Temple and Schur bounds for Cr₅ as a triangular bipyramid

All 5 sites are Cr³⁺ (s = 3/2). H = Σ J Sᵢ·Sⱼ over 9 bonds (model values, cm⁻¹):
J = 7 on 2–3
J = 6 on 1–2
J = 4 on 1–3, 1–4, 1–5, 2–4, 2–5, 3–4, 3–5
Bound E(S), the lowest energy of total spin S, and find the ground state's spin.

Bounds are rounded outwards (lower ones down, upper ones up), and the terms of Schur's sum are rounded up. Errors and differences come from the printed numbers.

With S(…) summing spins, H is H₀ = 4 S₁·S₃ + 6 S(1,3)·S₂ + 4 S(1,2,3)·S(4,5) plus V = S₂·S₃. If S(1,3), S(1,2,3) and S(4,5) have spins a, b and c, H₀ has Kambe's levels ε = −a(a+1) + b(b+1) − 2 c(c+1) + 2 S(S+1) − 26.25. Also S₂·S₃ ≥ −(3/2)×(3/2 + 1) = −3.75.

By Weyl, a sector's nth level is at least its nth ε − 3.75; ρ is this bound for n = 2. Its first Kambe state has ⟨H⟩ = η ≥ E, where each bond of V adds J × projection factors × the dot product of the groups it joins. V's squared elements w to other states follow from 6j symbols, and only nonzero ones are listed. Temple gives E ≥ η − Σw/(ρ − η) if η < ρ. The Schur complement gives E ≥ L if L < ρ and Σ w/(ε − 3.75 − L) ≤ η − L.

S = 3/2, 34 multiplets: (a, b, c) = (3, 3/2, 3) at ε = −51, (3, 5/2, 3) at −46, (2, 3/2, 3) at −45, (1, 3/2, 3) at −41, …
  η = −51 + 1×(1/2)×(−6) = −54, and ρ = −49.75.
  To (2, 3/2, 3) at −45: w = 63/80 = 0.7875
  Temple: E ≥ −54 − 0.7875/4.25 ≥ −54.186.
  Schur: L = −54.146 works, as 0.7875/5.396 ≤ 0.146 ≤ 0.146.

S = 1/2, 20 multiplets: (a, b, c) = (3, 5/2, 3) at ε = −52, (2, 5/2, 3) at −46, (3, 3/2, 2) at −45, (3, 7/2, 3) at −45, …
  η = −52 + 1×(1/2)×(−7/2) = −53.75, and ρ = −49.75.
  To (2, 5/2, 3) at −46: w = 8/5 = 1.6
  Temple: E ≥ −53.75 − 1.6/4 ≥ −54.150.
  Schur: L = −54.117 works, as 1.6/4.367 ≤ 0.3664 ≤ 0.367.

Diagonalization certifies −54.106260 ≤ E(3/2) ≤ −54.106259. Errors from that upper end, relative to η − E ≈ −54 + 54.106259 = 0.106259, with Schur and Ritz keeping the lowest Kambe states exactly:
  Weyl: ≥ −54.75 (606%)
  Temple: ≥ −54.186 (75%)
  1 to 2 states: ≥ −54.146 (37%), ≤ −54 (100%)
  3 states: ≥ −54.10714 (0.83%), ≤ −54.1035 (2.6%)
  5 states: ≥ −54.106284 (0.024%), ≤ −54.106192 (0.063%)
Second-order perturbation theory, −54 − 0.7875/6 ≈ −54.131, is too low by 23% of η − E.

For other spins Weyl gives E(5/2) ≥ −44.75 from (3, 3/2, 3), E(7/2) ≥ −30.75 from (3, 3/2, 3), E(9/2) ≥ −12.75 from (3, 3/2, 3), and no less for the rest. That leaves S = 1/2 and 3/2 open. With every sector diagonalized, E(3/2) ≤ −54.106259 and any other spin has E ≥ −53.9643, so 3/2 is lowest, by at least 0.141959 cm⁻¹.